Choosing moments to bound the energy of a seven-site cluster with 12 bonds in the Hubbard model

The seven sites have one orbital each, and the 12 bonds are 1–2–3, 4–5–6, 1–3, 1–4, 1–5, 1–6, 1–7, 4–6, 4–7 and 5–7. The Hamiltonian is H = −t Σ hᵢⱼ + U Σ nᵢ↑nᵢ↓, where hᵢⱼ = Σσ (c†ᵢσ cⱼσ + h.c.) hops along a bond. Here t = 1 and U = 3, so energies are in units of t.

E₀ is the lowest energy of this finite lattice model with five electrons. Which of 12 families of constraints raise a lower bound on it most cheaply?

Bounds are rounded outwards (lower ones down, upper ones up). Unless stated otherwise, gaps and percentages come from the printed numbers.

The one-electron levels are −3.8284, −1.4142, 0, 1 (twice), 1.4142 and 1.8284, so five free electrons leave an open shell, with one in the orbital at 0, at a total of −10.49. With the interaction, the best determinant found gives E₀ ≤ −8.1717, and a Lanczos vector of spin 1/2 over 735 determinants gives E₀ ≤ −8.6669. Their difference, 0.4952, serves as the correlation energy.

A ground state chosen with total Sᶻ = ½ makes the matrix ⟨A†B⟩ positive semidefinite for A, B in any list of operators, and has ⟨A†(Σnᵢ − 5)⟩ = ⟨A†(Sᶻ − ½)⟩ = 0, so the least ⟨H⟩ under these conditions is a lower bound. The first list has 1, cᵢσ, nᵢ, nᵢ↑nᵢ↓, cᵢ↑cᵢ↓, the spins Sᵢ and their adjoints. Operators that lead to an impossible sector are set to annihilate the state. Averaging over the eight permutations of the sites that preserve H leaves 120 unknown moments, and the bound is −10.4853, which up to rounding is no better than dropping the interaction. No state has the optimal moments found. They make site 2 empty, single and double with probabilities p₀ = 0.188, p₁ = 0.812 and p₂ = 0.000, for which Cauchy–Schwarz limits √(⟨h₁₂⟩² + ⟨h₂₃⟩²) to √(8p₁)(√p₀ + √p₂) = 1.11, yet they have √(0.998² + 1.624²) = 1.91.

At site 6 the equations of motion are
  [c₆↑, H] = −c₁↑ − c₄↑ − c₅↑ + 3n₆↓c₆↑,
  [n₆↓c₆↑, H] = 3n₆↓c₆↑ − (n₆↓c₁↑ − S⁻₆c₁↓ + c†₁↓c₆↑c₆↓) − (n₆↓c₄↑ − S⁻₆c₄↓ + c†₄↓c₆↑c₆↓) − (n₆↓c₅↑ − S⁻₆c₅↓ + c†₅↓c₆↑c₆↓).
They suggest some of these 12 candidates, each taken together with adjoints, spin-rotated images and i ↔ j:
- Hubbard operators: nᵢ↓cᵢ↑ on the 7 sites
- hops: Σσ c†ᵢσ cⱼσ on the 12 bonds
- singlet pairs: cᵢ↑cⱼ↓ − cᵢ↓cⱼ↑ on the 12 bonds
- spin-dressed electrons: Sᶻᵢcⱼ↑ + S⁻ᵢcⱼ↓ on the 12 bonds
- charge-dressed electrons: nᵢcⱼ↑ on the 12 bonds
- pair-dressed holes: c†ⱼ↓cᵢ↑cᵢ↓ on the 12 bonds
- electron triples: cᵢ↑cᵢ↓cⱼ↑ on the 12 bonds
- spin twists: Sᵢ×Sⱼ on the 12 bonds
- distant spin dressings: Sᶻᵢcₖ↑ + S⁻ᵢcₖ↓ on the 9 pairs i, k two bonds apart
- distant pairs: cᵢσ cₖσ′ on the 9 pairs i, k two bonds apart
- two-site density matrices: ρ ⪰ 0 on the 12 bonds
- three-site density matrices: ρ ⪰ 0 on the 19 connected triples

Each round tries every candidate left. The table gives the share of the remaining gap that it closes, and in brackets the moments that it adds. Of those that close at least 2% and a third of the round's largest share, the best per added moment is kept. A row ends when its family is kept. We stop after five rounds. Figures for sets whose bounds aren't printed use unrounded values.

candidate | round 1 | round 2 | round 3 | round 4 | round 5
Hubbard operators | 91% (48)
hops | 51% (117) | 0% (97) | 0.1% (97) | 4% (64) | 0% (45)
singlet pairs | 35% (52) | 0% (42) | 4% (42) | 0% (42) | 0.3% (29)
spin-dressed electrons | 0% (240) | 78% (257) | 78% (257)
charge-dressed electrons | 43% (217) | 63% (219) | 55% (219) | 61% (305)
pair-dressed holes | 60% (193) | 36% (237) | 36% (237) | 61% (323) | 73% (379)
electron triples | 0% (223) | 0% (199) | 0% (199) | 0.5% (173) | 2% (147)
spin twists | 0% (54) | 0% (54) | 0% (54) | 0.2% (41) | 0% (41)
distant spin dressings | 0% (121) | 41% (140) | 34% (140) | 44% (253) | 45% (319)
distant pairs | 6% (79) | 0% (69) | 2% (69) | 2% (69) | 4% (69)
two-site density matrices | 56% (32) | 27% (0)
three-site density matrices | 83% (1023) | 74% (975) | 64% (975) | 68% (790) | 69% (647)

round | added | moments | largest block | seconds for the kept set | E₀ ≥ | gap/correlation energy
1 | Hubbard operators | 168 | 11 | 0.06 | −8.8269 | 32%
2 | two-site density matrices | 168 | 11 | 0.1 | −8.7830 | 23%
3 | spin-dressed electrons | 425 | 18 | 0.3 | −8.6924 | 5.1%
4 | charge-dressed electrons | 730 | 27 | 0.9 | −8.6768 | 2.0%
5 | pair-dressed holes | 1109 | 37 | 1.9 | −8.6696 | 0.55%

The spin-dressed electrons work together with the Hubbard operators: they raise the bound by under 0.001 in round 1, but by 0.126 in round 2. Once the Hubbard operators are in, the gain from three-site density matrices falls from 1.507 to 0.118. Leaving one family out of the final set multiplies its gap by 16 (Hubbard operators), 1.00 (two-site density matrices), 7.3 (spin-dressed electrons), 3.8 (charge-dressed electrons) and 3.7 (pair-dressed holes).

Here are some uncertified moments of the optima found, beside the symmetry-averaged trial state's. Spin correlations are left out where the energy needn't fix them yet.

moment | round 1 | round 2 | round 5 | trial state
⟨n₁⟩ | 0.665 | 0.683 | 0.663 | 0.663
⟨n₂⟩ | 0.782 | 0.779 | 0.805 | 0.805
⟨n₄⟩ | 0.565 | 0.566 | 0.555 | 0.555
⟨n₆⟩ | 0.821 | 0.813 | 0.809 | 0.809
⟨n₁↑n₁↓⟩ | 0.071 | 0.070 | 0.077 | 0.078
⟨n₂↑n₂↓⟩ | 0.064 | 0.071 | 0.080 | 0.080
⟨n₄↑n₄↓⟩ | 0.040 | 0.041 | 0.046 | 0.046
⟨n₆↑n₆↓⟩ | 0.046 | 0.051 | 0.057 | 0.057
⟨h₁₂⟩ | 0.951 | 0.966 | 0.976 | 0.976
⟨h₁₄⟩ | 0.658 | 0.643 | 0.650 | 0.650
⟨h₁₆⟩ | 0.560 | 0.557 | 0.537 | 0.537
⟨h₂₃⟩ | 1.389 | 1.414 | 1.439 | 1.441
⟨h₄₅⟩ | 1.021 | 1.052 | 1.075 | 1.077
⟨S₁·S₂⟩ | – | – | −0.113 | −0.113
⟨S₁·S₄⟩ | – | – | −0.045 | −0.046
⟨S₁·S₆⟩ | – | – | −0.038 | −0.037
⟨S₂·S₃⟩ | – | – | −0.353 | −0.354

The mean occupations per one-electron orbital, each rounded on its own, are:

level | round 1 | round 2 | round 5 | trial state
−3.8284 | 1.978 | 1.975 | 1.957 | 1.957
−1.4142 | 1.821 | 1.844 | 1.894 | 1.896
0.0000 | 1.017 | 1.011 | 1.000 | 1.000
1.0000 | 0.071 | 0.056 | 0.051 | 0.051
1.4142 | 0.026 | 0.040 | 0.024 | 0.024
1.8284 | 0.015 | 0.017 | 0.022 | 0.022

With the multipliers checked in interval arithmetic, the families kept give −8.6696 ≤ E₀ ≤ −8.6669. For other values of U, here is the bracket with the first list and Hubbard operators, and the share of it that one more family closes.

U | −8 | −2 | 1 | 2 | 4 | 8 | 16
E₀ ≤ | −21.363 | −12.394 | −9.757 | −9.158 | −8.263 | −7.226 | −6.346
E₀ ≥ | −22.575 | −12.621 | −9.786 | −9.247 | −8.494 | −7.656 | −6.903
hops | 0% | 0% | 0% | 0% | 0% | 2% | 7%
singlet pairs | 0% | 0% | 0% | 0% | 0% | 5% | 10%
spin-dressed electrons | 19% | 41% | 75% | 77% | 79% | 79% | 78%
charge-dressed electrons | 35% | 77% | 74% | 68% | 58% | 45% | 34%
pair-dressed holes | 38% | 62% | 48% | 41% | 33% | 28% | 22%
electron triples | 0% | 0% | 0% | 0% | 0% | 0% | 0%
spin twists | 0% | 0% | 0% | 0% | 0% | 0% | 0%
distant spin dressings | 9% | 30% | 45% | 44% | 42% | 48% | 57%
distant pairs | 0% | 0% | 0% | 0% | 0% | 0% | 0%
two-site density matrices | 28% | 49% | 29% | 26% | 31% | 38% | 40%
three-site density matrices | 70% | 86% | 77% | 76% | 73% | 75% | 81%